Anticommuting sets for the transverse-field Ising model on an infinite decorated chain of four sites per cell

Each site has a spin ½ with Pauli matrices X, Y, Z, and a string is a product of these. H is the sum of h over all shifts of the site numbers by multiples of 4. Enclose the ground-state energy per cell, e₀, for
  (a) h = 2Z₁Z₂ + 2Z₁Z₃ + 2Z₁Z₅ + Z₂Z₃ + 2Z₂Z₄ + 2Z₃Z₄ − X₁ − 2X₂ − 2X₃ − 2X₄
  (b) h = −4Z₁Z₂ − 3Z₁Z₃ − 4Z₁Z₅ − 4Z₂Z₃ − 3Z₂Z₄ − 4Z₃Z₄ − X₁ − X₂ − X₃ − X₄
  (c) h = Z₁Z₂ + Z₁Z₃ + 3Z₁Z₅ + 3Z₂Z₃ + Z₂Z₄ + Z₃Z₄ − X₁ − 3X₂ − 3X₃ − X₄

Bounds are rounded outwards (lower ones down, upper ones up). Percentages come from the rounded numbers as printed.

(a) Giving each term its own lowest eigenvalue, e₀ ≥ −18. After averaging the state over shifts, a string and its shifts have the same mean. These terms anticommute:
  Z₁Z₂ with X₁, X₂
  Z₁Z₃ with X₁, X₃
  Z₁Z₅ with X₁, X₅
  Z₂Z₃ with X₂, X₃
  Z₂Z₄ with X₂, X₄
  Z₃Z₄ with X₃, X₄
A sum Σ aP of mutually anticommuting strings squares to Σ a², so it is at least −√(Σ a²). Splitting the terms into such groups,
  −X₁ + 2Z₁Z₂ ≥ −√(1 + 4) = −√5
  −2X₂ + 2Z₂Z₄ ≥ −√(4 + 4) = −2√2
  −2X₃ + 2Z₁Z₃ ≥ −√(4 + 4) = −2√2
  −2X₄ + 2Z₃Z₄ ≥ −√(4 + 4) = −2√2
  Z₂Z₃ + 2Z₁Z₅ ≥ −3 (term by term)
and e₀ ≥ −3 − 6√2 − √5 ≥ −13.7214.

Putting a = ⟨P⟩ gives Σ⟨P⟩² ≤ 1 on any such set. These inequalities can be added with weights, even where the sets overlap. The weighted sets
  2 × {Z₁Z₂, X₂}
  2 × {Z₁Z₃, X₃}
  1 × {Z₂Z₃, X₂}
  2 × {Z₂Z₄, X₄}
  1 × {Z₃Z₄, X₃}
  1 × {Z₃Z₄, X₄}
  2 × {Z₁Z₅, X₁}
add up to 2⟨Z₁Z₂⟩² + 2⟨Z₁Z₃⟩² + 2⟨Z₁Z₅⟩² + ⟨Z₂Z₃⟩² + 2⟨Z₂Z₄⟩² + 2⟨Z₃Z₄⟩² + 2⟨X₁⟩² + 3⟨X₂⟩² + 3⟨X₃⟩² + 3⟨X₄⟩² ≤ 11. By Cauchy–Schwarz, with each squared coupling divided by its coefficient in that sum,
  ⟨h⟩² ≤ 11·(4/2 + 4/2 + 4/2 + 1 + 4/2 + 4/2 + 1/2 + 4/3 + 4/3 + 4/3) = 341/2,
so e₀ ≥ −√682/2 ≥ −13.0576.

For an upper bound, start from the uniform mixture with Z₁Z₂ = Z₁Z₃ = Z₂Z₄ = Z₁Z₅ = −1, repeated every four sites. With c = cos θ and s = sin θ, U = exp(iθG/2) has U†PU = cP + i·sPG if P anticommutes with G. Apply U, with all its repeats, in turn for
  G = Y₂Z₄, c₁ = 4/5, s₁ = 3/5
  G = Z₁Y₃, c₂ = 4/5, s₂ = 3/5
  G = Z₂Y₄, c₃ = 12/13, s₃ = 5/13
Only products of the fixed strings have nonzero means in the starting state, so ⟨Z₁Z₂⟩ = −c₁ = −4/5, ⟨Z₁Z₃⟩ = −c₂ = −4/5, ⟨Z₁Z₅⟩ = −1, ⟨Z₂Z₃⟩ = c₁c₂ = 16/25, ⟨Z₂Z₄⟩ = −c₁c₃ = −48/65, ⟨Z₃Z₄⟩ = −c₂c₃ = −48/65, ⟨X₁⟩ = 0, ⟨X₂⟩ = s₁c₃ = 36/65, ⟨X₃⟩ = s₂ = 3/5, ⟨X₄⟩ = c₁s₃ = 4/13. This gives ⟨h⟩ = 2·(−4/5) + 2·(−4/5) + 2·(−1) + 16/25 + 2·(−48/65) + 2·(−48/65) − 2·(36/65) − 2·(3/5) − 2·(4/13) = −3392/325 ≤ −10.4369.

Hence −13.0576 ≤ e₀ ≤ −10.4369, a gap of 25% of the trial energy's depth below the spectrum's mean (at 0). A ring of 12 sites, which the trial state does not fit, gives −9.837 (uncertified).

(b) Term by term, e₀ ≥ −26. Grouping the terms,
  −X₁ − 4Z₁Z₅ ≥ −√(1 + 16) = −√17
  −X₂ − 4Z₁Z₂ ≥ −√(1 + 16) = −√17
  −X₃ − 4Z₂Z₃ ≥ −√(1 + 16) = −√17
  −X₄ − 4Z₃Z₄ ≥ −√(1 + 16) = −√17
  −3Z₁Z₃ − 3Z₂Z₄ ≥ −6 (term by term)
and e₀ ≥ −6 − 4√17 ≥ −22.4925.

The weighted sets
  2 × {Z₁Z₂, X₁}
  2 × {Z₁Z₂, X₂}
  3 × {Z₁Z₃, X₃}
  3 × {Z₂Z₃, X₂}
  1 × {Z₂Z₃, X₃}
  3 × {Z₂Z₄, X₄}
  2 × {Z₃Z₄, X₃}
  2 × {Z₃Z₄, X₄}
  4 × {Z₁Z₅, X₁}
add up to 4⟨Z₁Z₂⟩² + 3⟨Z₁Z₃⟩² + 4⟨Z₁Z₅⟩² + 4⟨Z₂Z₃⟩² + 3⟨Z₂Z₄⟩² + 4⟨Z₃Z₄⟩² + 6⟨X₁⟩² + 5⟨X₂⟩² + 6⟨X₃⟩² + 5⟨X₄⟩² ≤ 22. By Cauchy–Schwarz,
  ⟨h⟩² ≤ 22·(16/4 + 9/3 + 16/4 + 16/4 + 9/3 + 16/4 + 1/6 + 1/5 + 1/6 + 1/5) = 7502/15,
so e₀ ≥ −22.3637.

For an upper bound, take the uniform mixture with Z₁Z₂ = Z₁Z₃ = Z₃Z₄ = Z₁Z₅ = 1, repeated every four sites. Only products of the fixed strings have nonzero means, so ⟨Z₂Z₃⟩ = ⟨Z₂Z₄⟩ = 1, ⟨X₁⟩ = ⟨X₂⟩ = ⟨X₃⟩ = ⟨X₄⟩ = 0. This gives ⟨h⟩ = −4 − 3 − 4 − 4 − 3 − 4 = −22.

Hence −22.3637 ≤ e₀ ≤ −22, a gap of 1.7% of the trial energy's depth below the spectrum's mean (at 0). A ring of 12 sites gives −22.196 (uncertified).

(c) Term by term, e₀ ≥ −18. Grouping the terms,
  −X₁ + 3Z₁Z₅ ≥ −√(1 + 9) = −√10
  −3X₂ + Z₁Z₂ ≥ −√(9 + 1) = −√10
  −3X₃ + 3Z₂Z₃ ≥ −√(9 + 9) = −3√2
  −X₄ + Z₂Z₄ ≥ −√(1 + 1) = −√2
  Z₁Z₃ + Z₃Z₄ ≥ −2 (term by term)
and e₀ ≥ −2 − 4√2 − 2√10 ≥ −13.9815.

The weighted sets
  1 × {Z₁Z₂, X₂}
  1 × {Z₁Z₃, X₃}
  2 × {Z₂Z₃, X₂}
  1 × {Z₂Z₃, X₃}
  1 × {Z₂Z₄, X₄}
  1 × {Z₃Z₄, X₃}
  2 × {Z₁Z₅, X₁}
add up to ⟨Z₁Z₂⟩² + ⟨Z₁Z₃⟩² + 2⟨Z₁Z₅⟩² + 3⟨Z₂Z₃⟩² + ⟨Z₂Z₄⟩² + ⟨Z₃Z₄⟩² + 2⟨X₁⟩² + 3⟨X₂⟩² + 3⟨X₃⟩² + ⟨X₄⟩² ≤ 9. By Cauchy–Schwarz,
  ⟨h⟩² ≤ 9·(1 + 1 + 9/2 + 9/3 + 1 + 1 + 1/2 + 9/3 + 9/3 + 1) = 171,
so e₀ ≥ −3√19 ≥ −13.0767.

For an upper bound, start from the uniform mixture with X₂ = X₃ = X₄ = 1, Z₁Z₅ = −1, repeated every four sites. Apply U, with all its repeats, for
  G = Z₂Y₃, c₁ = 15/17, s₁ = −8/17
Then ⟨Z₁Z₂⟩ = ⟨Z₁Z₃⟩ = ⟨Z₂Z₄⟩ = ⟨Z₃Z₄⟩ = ⟨X₁⟩ = 0, ⟨Z₁Z₅⟩ = −1, ⟨Z₂Z₃⟩ = s₁ = −8/17, ⟨X₂⟩ = ⟨X₃⟩ = c₁ = 15/17, ⟨X₄⟩ = 1. This gives ⟨h⟩ = 3·(−1) + 3·(−8/17) − 3·(15/17) − 3·(15/17) − 1 = −182/17 ≤ −10.7058.

Hence −13.0767 ≤ e₀ ≤ −10.7058, a gap of 22% of the trial energy's depth below the spectrum's mean (at 0). A ring of 12 sites, which the trial state does not fit, gives −9.660.